Counting the levels of the Cornell potential for strangeonium

In the continuum in three dimensions, H = −2∇² + V(r), in GeV and GeV⁻¹, for two quarks of mass 0.5, with V(r) = −0.25/r + 0.2r. For E = 3.5, 3 and 2.2, limit the number N(ℓ) of levels below E with angular momentum ℓ, and the total Σ(2ℓ + 1)N(ℓ).

Limits and their constants are rounded outwards to the digits shown (lower ones down, upper ones up), before being turned into whole counts. The tables' limits and the percentages come from the printed numbers.

In t = ln r, N(ℓ) counts the levels of −d²/dt² − q below −λ², where λ = ℓ + ½ and q = r²(E − V)/2. At E = 3.5, q = 0.025r(5 + 70r − 4r²), which peaks at r ≈ 12 and vanishes at 17.6. As q ≤ 80.86 ≤ 9.5², only ℓ ≤ 8 can count (Hardy). Each nodal interval needs its own share of ∫q₊^p dt, where q₊ = max(q, 0) (Bargmann for p = 1, otherwise Glaser–Martin–Grosse–Thirring):
∫q₊ dt ≈ 91.515, times 1/2, gives N ≤ 45.76/λ
∫q₊² dt ≈ 4984.9, times 3/16, gives N ≤ 934.7/λ³
∫q₊⁴ dt ≈ 2.24868×10⁷, times 945/8192, gives N ≤ 2594000/λ⁷
∫√q₊ dt ≈ 15.871, times 2/π, gives N ≤ 10.11, as V is monotonic (Calogero–Cohn)
Solvable wells in t, with y ∝ r^b, give both limits. Morse's c + A(2y − y²) has ⌈(√A − √(λ² − c))/|b| − ½⌉ levels. A negative count means none. Interval arithmetic proves:
(a) Aimed at ℓ = 0, y = (r/12)² allows q ≥ 80(2y − y²), so N ≥ ⌈3.972 − λ/2⌉.
(b) Aimed at ℓ = 0, y = (r/12)^(3/2) allows q ≤ 0.01 + 82(2y − y²), so N ≤ ⌈5.537 − 2√(λ² − 0.01)/3⌉.
The table has the three integral limits that depend on λ, which are to be rounded down, and the lettered ones, which are to be rounded up. Then come the range that all the limits prove, Calogero and Cohn's included, and the true N from a validated node count.
ℓ | p=1 | p=2 | p=4 | (a) | (b) | proved | N
0 | 91.6 | 7480 | 333000000 | 3.72 | 5.22 | 4–6 | 5
1 | 30.6 | 277 | 152000 | 3.22 | 4.54 | 4–5 | 4
2 | 18.4 | 59.9 | 4260 | 2.72 | 3.88 | 3–4 | 4
3 | 13.1 | 21.9 | 404 | 2.22 | 3.21 | 3–4 | 3
4 | 10.2 | 10.3 | 69.5 | 1.72 | 2.54 | 2–3 | 3
5 | 8.32 | 5.62 | 17.1 | 1.22 | 1.88 | 2 | 2
6 | 7.04 | 3.41 | 5.30 | 0.72 | 1.21 | 1–2 | 1
7 | 6.11 | 2.22 | 1.95 | 0.22 | 0.54 | 1 | 1
8 | 5.39 | 1.53 | 0.81 | −0.28 | −0.12 | 0 | 0
The total, 135, is bracketed by 4 + 12 + 15 + 21 + 18 + 22 + 13 + 15 = 120 and 6 + 15 + 20 + 28 + 27 + 22 + 26 + 15 = 159. For ℓ ≤ 8, Bargmann alone allows 806, and all the integrals 359. Numerically, as λ rises from ½, N drops at λ ≈ 0.96, 2.81, 4.61, 6.38 and 8.13. These have Σλ ≈ 22.89 and Σλ³ ≈ 918.1, which are 50% and 98% of their Lieb–Thirring limits, 45.76 and 934.7.

At E = 3, q = 0.025r(5 + 60r − 4r²), which peaks at r ≈ 10 and vanishes at 15.1. As q ≤ 51.26 ≤ 7.5², only ℓ ≤ 6 can count. The integrals are about 58.130, 2005.7, 3634300 and 12.704, so N ≤ 29.07/λ, 376.1/λ³, 419300/λ⁷ and 8.09.
(a) Aimed at ℓ = 0, y = (r/10)² allows q ≥ 51(2y − y²), so N ≥ ⌈3.070 − λ/2⌉.
(b) Aimed at ℓ = 0, y = (r/10)^(3/2) allows q ≤ 0.01 + 52(2y − y²), so N ≤ ⌈4.308 − 2√(λ² − 0.01)/3⌉.
ℓ | p=1 | p=2 | p=4 | (a) | (b) | proved | N
0 | 58.2 | 3010 | 53700000 | 2.82 | 3.99 | 3–4 | 4
1 | 19.4 | 112 | 24600 | 2.32 | 3.32 | 3–4 | 3
2 | 11.7 | 24.1 | 687 | 1.82 | 2.65 | 2–3 | 3
3 | 8.31 | 8.78 | 65.2 | 1.32 | 1.98 | 2 | 2
4 | 6.46 | 4.13 | 11.3 | 0.82 | 1.31 | 1–2 | 2
5 | 5.29 | 2.27 | 2.76 | 0.32 | 0.65 | 1 | 1
6 | 4.48 | 1.37 | 0.86 | −0.18 | −0.02 | 0 | 0
The total, 71, is bracketed by 3 + 9 + 10 + 14 + 9 + 11 = 56 and 4 + 12 + 15 + 14 + 18 + 11 = 74.

At E = 2.2, q = 0.025r(5 + 44r − 4r²), which peaks at r ≈ 7.4 and vanishes at 11.1. As q ≤ 20.64 ≤ 5.5², only ℓ ≤ 4 can count. The integrals are about 23.565, 326.71, 95935 and 8.1875, so N ≤ 11.79/λ, 61.26/λ³, 11070/λ⁷ and 5.22.
(a) Aimed at ℓ = 3, y = (r/7.4)² allows q ≥ −0.37 + 21(2y − y²), so N ≥ ⌈1.791 − √(λ² + 0.37)/2⌉.
(b) Aimed at ℓ = 0, y = (r/7.7)² allows q ≥ 20(2y − y²), so N ≥ ⌈1.736 − λ/2⌉.
(c) Aimed at ℓ = 0, y = (r/7.4)^(3/2) allows q ≤ 0.01 + 21(2y − y²), so N ≤ ⌈2.556 − 2√(λ² − 0.01)/3⌉.
ℓ | p=1 | p=2 | p=4 | (a) | (b) | (c) | proved | N
0 | 23.6 | 491 | 1420000 | 1.39 | 1.48 | 2.23 | 2–3 | 2
1 | 7.86 | 18.2 | 648 | 0.98 | 0.98 | 1.56 | 1–2 | 2
2 | 4.72 | 3.93 | 18.2 | 0.50 | 0.48 | 0.90 | 1 | 1
3 | 3.37 | 1.43 | 1.73 | 0.01 | −0.02 | 0.23 | 1 | 1
4 | 2.62 | 0.68 | 0.30 | −0.48 | −0.52 | −0.44 | 0 | 0
The total, 20, is bracketed by 2 + 3 + 5 + 7 = 17 and 3 + 6 + 5 + 7 = 21.